Electrons at fillings 1/9, 3/10 and 4/9 of graphene's N = 2 Landau level, with softened Coulomb repulsion

Spin-polarized electrons on the infinite plane are confined to graphene's N = 2 Landau level, with ν particles per flux quantum. Lengths are in magnetic lengths ℓ, and energies in e²/ℓ. The Coulomb law is softened over a length 2. The pair potential is v(r) = 1/√(r² + 4), with transform v̂(k) = 2π exp(−2k)/k. The level's form factor is F = 1 − (3/4)x + (1/16)x², with x = k². We bound ε, the least interaction energy per particle less the uniform mean field, in this projected model.

Bounds are rounded outwards: lower ones and their terms down, and upper ones (the trial states' energies) up. Gaps and percentages come from the printed numbers.

The guiding centres Rⱼ have a structure factor s = ⟨|Σⱼ exp(ik·Rⱼ)|²⟩/N ≥ 0, averaged over angles and without the mean density's peak. Write x = k² and [f] = ∫s f exp(−x/2) dx. A particle has on average aₘ = 2ν − 2(−1)ᵐ + [Lₘ] ≥ 0 partners of relative angular momentum m, with Laguerre's Lₘ(x). The statistics make aₘ = 0 for even m. With U = (1 − (3/4)x + (1/16)x²)² v̂/(4π), ε = ε₀ + [U]/2, where ε₀ = −½∫U exp(−x/2) dx = −0.16085, rounded down. Since s ≥ 0, any W ≤ U has [W] ≤ [U]. A certificate is a W whose moment the constraints bound from below. Interval arithmetic proves each inequality for all x > 0.

Those are the pair constraints. For three-fermion operators O, ⟨O†O + OO†⟩ ≥ 0 gives matrix conditions on the same unknowns. T2 is for a pair with odd m and a hole with angular momentum j about it, up to some m + j. Its diagonal is aₘ/4 + [ψ] ≥ 1, where ψ = 2(i!/(i + l)!) xˡ Lᵢ⁽ˡ⁾(x)² exp(−x/2), i = min(m, j) and l = |m − j|. T1 is for three particles, up to some total angular momentum, and starts with 3a₁ + a₃ ≥ 16 − 16/(3ν).

ν = 1/9.
W = 0.032L₀ + 0.0246L₁ + 0.0178L₂ + 0.0129L₃ + 0.0081L₄ + 0.0049L₅ + 0.0023L₆ + 0.0009L₇ = 0.1035 − 0.1759x + 0.2075x²/2 − 0.1718x³/6 + 0.0986x⁴/24 − 0.0376x⁵/120 + 0.0086x⁶/720 − 0.0009x⁷/5040 ≤ U

x | 0.5 | 1 | 2 | 3.9 | 7 | 9.5 | 15
U | 0.07055 | 0.00661 | 0.00131 | 0.00463 | 0.00134 | 0.00008 | 0.00081
W | 0.03816 | 0.00652 | −0.00592 | 0.00434 | −0.00918 | −0.00289 | −0.2378

So [W] = 0.0338 − 0.207ν + 0.0246a₁ + 0.0129a₃ + 0.0049a₅ + 0.0009a₇, and ε ≥ −0.16085 + 0.00540 = −0.15545.

ν = 3/10.
W = 0.000858L₀ + 0.000476L₂ + 0.000587L₃ + 0.000376L₄ + 0.00016L₅ + 0.000038L₆ + 0.000005L₇ = 0.0025 − 0.00528x + 0.006768x²/2 − 0.004626x³/6 + 0.001921x⁴/24 − 0.000493x⁵/120 + 0.000073x⁶/720 − 0.000005x⁷/5040 ≤ U

x | 0.5 | 1 | 1.6 | 4 | 6.2 | 10 | 14.3
U | 0.07055 | 0.00661 | 0.00005 | 0.00458 | 0.00215 | 0.00002 | 0.00064
W | 0.00061 | −0.00009 | 0.00004 | 0.00286 | 0.00214 | −0.00185 | 0.00046

So [W] = 0.001992 − 0.005ν + 0.000587a₃ + 0.00016a₅ + 0.000005a₇, and ε ≥ −0.16085 + 0.00024 = −0.16061.

ν = 4/9. No short certificate was found that gains much.

Upper bounds come from Hartree–Fock states. Uniform occupation gives νε₀, and each density wave adds its direct energy less its exchange.

State | ν = 1/9 | ν = 3/10 | ν = 4/9
uniform occupation | −0.0178 | −0.0482 | −0.0714
stripes | −0.1250 (period 7.5) | −0.1450 (period 6) | −0.1499 (period 5.8)
triangular Wigner crystal | −0.1468 | −0.1519 | −0.1520
triangular crystal of 2-particle bubbles | −0.1130 | −0.1518 | −0.1531
triangular crystal of 3-particle bubbles | – | −0.1440 | −0.1526
triangular crystal of 4-particle bubbles | – | −0.1303 | −0.1493

Optimized lower bounds follow, first from the pair constraints up to a given m, and last with one group of them left out.

Constraints | ν = 1/9 | ν = 3/10 | ν = 4/9 | Time
s ≥ 0 alone | −0.1609 | −0.1609 | −0.1609 | –
m ≤ 1 | −0.1609 | −0.1609 | −0.1609 | 0.04 s
m ≤ 3 | −0.1607 | −0.1608 | −0.1609 | 0.07 s
m ≤ 5 | −0.1580 | −0.1607 | −0.1609 | 0.09 s
m ≤ 7 | −0.1552 | −0.1606 | −0.1609 | 0.1 s
m ≤ 11 | −0.1523 | −0.1606 | −0.1608 | 0.1 s
m ≤ 15 | −0.1518 | −0.1606 | −0.1608 | 0.2 s
m ≤ 19 | −0.1518 | −0.1606 | −0.1608 | 0.2 s
pairs and T1 to 15 | −0.1518 | −0.1606 | −0.1606 | 0.3 s
pairs and T2 to 4 | −0.1518 | −0.1606 | −0.1607 | 0.2 s
pairs and T2 to 10 | −0.1518 | −0.1604 | −0.1605 | 0.5 s
pairs and T1 to 15 and T2 to 16 | −0.1518 | −0.1600 | −0.1602 | 2.3 s
m ≤ 19 without the statistics' zeros | −0.1518 | −0.1606 | −0.1609 | –
m ≤ 19 without aₘ ≥ 0 | −0.1609 | −0.1609 | −0.1609 | –

With gaps relative to the best trial state's gain over uniform occupation:
At ν = 1/9, −0.1518 ≤ ε ≤ −0.1468 (3.9%); T1 and T2 add nothing visible to the pair constraints.
At ν = 3/10, −0.1600 ≤ ε ≤ −0.1519 (7.8%); T1 and T2 close 6.9% of the gap that pairs leave.
At ν = 4/9, −0.1602 ≤ ε ≤ −0.1531 (8.7%); T1 and T2 close 7.8% of the gap that pairs leave.

The first amplitudes at the relaxations' optima are uncertified, and 0 means under 0.0005. They're left out for ν = 4/9.

m | 1 | 3 | 5 | 7
pseudopotential Vₘ | 0.276 | 0.233 | 0.201 | 0.177
ν = 1/9: aₘ with pair constraints | 0 | 0 | 0 | 0
with T1 and T2 | 0 | 0 | 0 | 0
in the best trial state | 0 | 0.0007 | 0.01 | 0.06
ν = 3/10: aₘ with pair constraints | 0.61 | 0 | 0 | 4.54
with T1 and T2 | 0.58 | 0.23 | 1.13 | 1.21
in the best trial state | 0.17 | 1.05 | 1.92 | 1.69